Hydrogen in a spherical cavity with a screening cloud: Temple and Lehmann bounds

In atomic units, H = −½∇² − 1/r + 0.125 − (1/3456)r² acts in the 3D continuum region r < 12, with ψ = 0 at r = 12. The terms after the first two are the potential of a uniform cloud of charge −1 that fills the ball. Enclose E, the lowest level with ℓ = 3. Levels are counted within that sector.

Bounds, including intermediate ones, are rounded outwards (lower ones down, upper ones up). Gaps and percentages come from the printed numbers.

If E < ρ ≤ E₂, the second level, then (H − E)(H − ρ) ≥ 0. That gives Temple's E ≥ ⟨H⟩ − variance/(ρ − ⟨H⟩) whenever ⟨H⟩ < ρ. The terms 0.125 − (1/3456)r² are at least 1/12. Removing the wall at r = 12 lowers every level, to the Coulomb level n = 3 + 2 = 5, so E₂ ≥ −1²/(2·5²) + 1/12 ≥ 0.06333. A share 0.29 of the kinetic energy holds −1/r above its level n = 4, −0.03125/0.29. The other 0.71 sees the empty cavity, whose second level exceeds 0.3767, so E₂ ≥ 0.71·0.3767 − 0.03125/0.29 + 1/12 ≥ 0.2430. The tangent 1/r ≤ 3/r² + 1/12 turns the empty cavity's Bessel order 7/2 into 5/2. That function's second positive zero exceeds 9.095, so E₂ ≥ 9.095²/288 − 1/12 + 1/12 ≥ 0.2872. Rounding down, take ρ = 0.28.

Put r = 12x and write the radial function as r³ f(x). On 0 < x < 1,
  Hf = [−x f″ − 8f′ − (24 − 36x + 12x³)f]/(288x).
The measure is x⁸ dx, and f needs f(1) = 0. The first three basis functions are
  f₁ = 1 − x,  Hf₁ = −(1/18)/x + 5/24 − (1/8)x − (1/24)x² + (1/24)x³
  f₂ = x − x²,  Hf₂ = −(1/36)/x − 1/48 + (5/24)x − (1/8)x² − (1/24)x³ + (1/24)x⁴
  f₃ = x² − x³,  Hf₃ = −1/16 + (1/48)x + (5/24)x² − (1/8)x³ − (1/24)x⁴ + (1/24)x⁵
i, j | ⟨fᵢ, fⱼ⟩ | ⟨fᵢ, Hfⱼ⟩ | ⟨Hfᵢ, Hfⱼ⟩
1, 1 | 1/495 | 83/231660 | 7/67392
1, 2 | 1/660 | 1891/6486480 | 128629/1245404160
2, 2 | 1/858 | 293/1179360 | 104009/962357760
1, 3 | 1/858 | 29/120120 | ≈1.02527265e-4
2, 3 | 1/1092 | 1231/5765760 | 470843/4234374144
3, 3 | 1/1365 | 3089/16336320 | ≈1.17475505e-4

Alone, f₁ has ⟨H⟩ = 83/468 ≈ 0.1774 and variance 0.01996. Subtracting 0.01996/0.1026 ≈ 0.1945 gives E ≥ −0.018.
The 2×2 secular equation 275184ε² − 168560ε + 18805 = 0 has roots 0.14670 and 0.46585 (rounded up), so E ≤ 0.14670. Lehmann's vector, which maximizes the Temple bound, is near
  f = 6f₁ − 5f₂ = 6 − 11x + 5x²,
  Hf = −(7/36)/x + 65/48 − (43/24)x + (3/8)x² + (11/24)x³ − (5/24)x⁴,
with ⟨H⟩ = 20983/142128 ≈ 0.14763 and variance 5.003e-4. Subtracting 5.003e-4/0.1324 ≈ 0.00378 gives E ≥ 0.14385.
The 3×3 secular equation ε³ − 1.424394ε² + 0.5000337ε − 0.04565921 ≈ 0 has roots 0.14536, 0.33152 and 0.94753 (rounded up), so E ≤ 0.14536. Lehmann's vector is near
  f = 21f₁ − 30f₂ + 11f₃ = 21 − 51x + 41x² − 11x³,
  Hf = −(1/3)/x + 69/16 − (415/48)x + (31/6)x² + (3/4)x³ − (41/24)x⁴ + (11/24)x⁵,
with ⟨H⟩ ≈ 0.145452 and variance 2.591e-5. Subtracting 2.591e-5/0.1345 ≈ 0.000193 gives E ≥ 0.145259.

More polynomials close the gap, which is given relative to Δ = E₂ − E ≈ 0.181:
functions | Ritz upper | Temple with Ritz's vector | Lehmann lower | gap/Δ | seconds
1 | 0.18 | −0.02 | −0.02 | 1.1 | 0.001
2 | 0.1467 | 0.1355 | 0.1440 | 0.015 | 0.002
3 | 0.145358 | 0.145033 | 0.145267 | 5.0e-4 | 0.003
4 | 0.1453349 | 0.1453240 | 0.1453310 | 2.2e-5 | 0.005
6 | 0.14533442384 | 0.14533442154 | 0.14533442290 | 5.2e-9 | 0.008

The lower bound that each floor gives, with three functions (the last is min Hψ/ψ for a polynomial with one node):
floor | ρ | Lehmann
free atom | 0.06333 | no bound
shared kinetic energy | 0.243 | 0.1452162
inverse-square tangent | 0.2872 | 0.1452754
local energy | 0.326 | 0.1453255
At ρ = 0.28, raising the lower bound from 0.145267 to 0.14533442290 closes 74% of the 3-function gap.

The sector's lowest level of H + g/r is concave in g, with slope ⟨1/r⟩. Local-energy bounds put it above 0.15864 at g = 0.1, above 0.13190 at g = −0.1 and below 0.14534 at g = 0. The two chords give 0.1330 ≤ ⟨1/r⟩ ≤ 0.1344.